When does a Dirac level dive? Critical couplings of a Coulomb field with a cubic cap in two dimensions

In the continuum in two dimensions (ħ = c = 1, unit mass), the radial Dirac equations are G′ + κG/r = (1 + E − V)F and F′ − κF/r = (1 − E + V)G. Here V = −ζf, with f = (4 − r³/0.000064)/0.12 for r < 0.04 and 1/r beyond. For κ = −1/2, 1/2 and −3/2, bound the ζ at which the lowest level reaches the lower continuum, E = −1. Errors are relative to that ζ.

Bounds are rounded outwards (lower ones down, upper ones up). Errors come from the printed numbers.

At E = −1, eliminating F leaves the form ∫[(G′ + κG/r)²/(ζf) + (2 − ζf)G²] dr, which is positive until the level dives. Completing the square with any y(r) gives ζ ≥ inf L, where L = (2 + y′ − 2κy/r)/((1 + y²)f). Setting the form to zero for a trial G, with averages in G², gives ζ ≤ (1 + √(1 + PK))/P, with P = ⟨f⟩ and K = ⟨(G′/G + κ/r)²/f⟩. From a simple start, and with coefficients from convex optimization, each step adds the term that does best and can be rounded and proved in interval arithmetic, with near ties going to the shorter formula. A few of the others, picked by rank, are compared with it, using unrounded and uncertified optima. The tables give L at a few radii, the lower bound's error, and the time to round and prove it. Errors are measured from the middle of a validated node count's interval.

Take κ = −1/2.
1. With y = 0.9, L = (2 + 0.9/r)/(1.81f) ≥ 0.54, tightest at r ≈ 0.039.
2. Adding r/(0.1 + r) removes 79% of the error. That gain would be 94% as large with ln(1 + 100r) and 48% with r/(0.25 + r²). The constant drops out. With y = 1.94r/(0.1 + r), y′ + y/r = 38.8(1 + 5r)/(1 + 10r)² and L ≥ 0.775, tightest at r ≈ 0.036 and 0.32.
A node count gives 0.8367 < ζ < 0.8368.
step | L(0.008) | L(0.032) | L(0.092) | L(0.29) | L(1) | error | time
1 | 1.902 | 0.573 | 0.599 | 0.818 | 1.602 | 35% | 8 ms
2 | 1.078 | 0.784 | 0.857 | 0.777 | 0.955 | 7.4% | 30 ms
G = √r e^(−6.7r) has P ≈ 10.9099 and K = ⟨6.7²/f⟩ ≈ 6.73547, so ζ ≤ 0.883 (5.5%). G = √r e^(−3.9√r) has P ≈ 7.70040 and K = ⟨(1.95/√r)²/f⟩ ≈ 4.08370, so ζ ≤ 0.870 (4.0%).

Take κ = 1/2.
1. With y = −0.9, L = (2 + 0.9/r)/(1.81f) ≥ 0.54, tightest at r ≈ 0.039.
2. Adding 1/r removes 72% of the error. That gain would be 99.6% as large with 1/√r. The constant drops out. With y = −0.06/r, y′ − y/r = 0.12/r² and L ≥ 0.9, tightest at r ≈ 0.031 and 0.21.
A node count gives 1.0399 < ζ < 1.0400.
step | L(0.007) | L(0.027) | L(0.071) | L(0.22) | L(1) | error | time
1 | 2.17 | 0.63 | 0.58 | 0.74 | 1.60 | 48% | 7 ms
2 | 0.99 | 0.91 | 1.07 | 0.92 | 2.11 | 13% | 20 ms
G = r^(3/2) e^(−13r) has P ≈ 8.52960 and K = ⟨(2/r − 13)²/f⟩ ≈ 9.55138, so ζ ≤ 1.19 (14%). G = r² e^(−12r^(1/3)) has P ≈ 6.14166 and K = ⟨(2.5/r − 4/r^(2/3))²/f⟩ ≈ 4.80398, so ζ ≤ 1.063 (2.2%).

Take κ = −3/2.
1. With y = 1, L = (2 + 3/r)/(2f) ≥ 1.53, tightest at r ≈ 0.040.
2. Adding 1/(0.05 + r) removes 74% of the error. That gain would be 91% as large with e^(−20r). With y = 1.56 − 0.078/(0.05 + r), y′ + 3y/r = 4.68/r − 1.56(3 + 40r)/(r(1 + 20r)²) and L ≥ 1.713, tightest at r ≈ 0.038 and 0.23.
3. Adding r e^(−100r) removes 38% of the error. That gain would be 66% as large with r/(0.0001 + r²). With y = 1.4 − 0.062/(0.05 + r) − 58r e^(−100r), y′ + 3y/r = 4.2/r − 1.24(3 + 40r)/(r(1 + 20r)²) + 232(25r − 1)e^(−100r) and L ≥ 1.737, tightest at r ≈ 0.039 and 0.15.
A node count gives 1.7760 < ζ < 1.7761.
step | L(0.02) | L(0.044) | L(0.098) | L(0.24) | L(0.7) | error | time
1 | 2.35 | 1.54 | 1.60 | 1.74 | 2.20 | 14% | 8 ms
2 | 2.190 | 1.740 | 1.763 | 1.716 | 1.880 | 3.6% | 40 ms
3 | 2.090 | 1.750 | 1.742 | 1.751 | 1.985 | 2.2% | 90 ms
G = r^(3/2) e^(−18r) has P ≈ 11.5843 and K = ⟨18²/f⟩ ≈ 36.0811, so ζ ≤ 1.854 (4.4%). G = r^(5/2) e^(−17r^(1/3)) has P ≈ 9.213965 and K = ⟨(1/r − 17/(3r^(2/3)))²/f⟩ ≈ 25.84964, so ζ ≤ 1.788 (0.67%).

The local and trial bounds alone prove that κ = −1/2 dives before κ = 1/2, and prove that κ = 1/2 dives before κ = −3/2.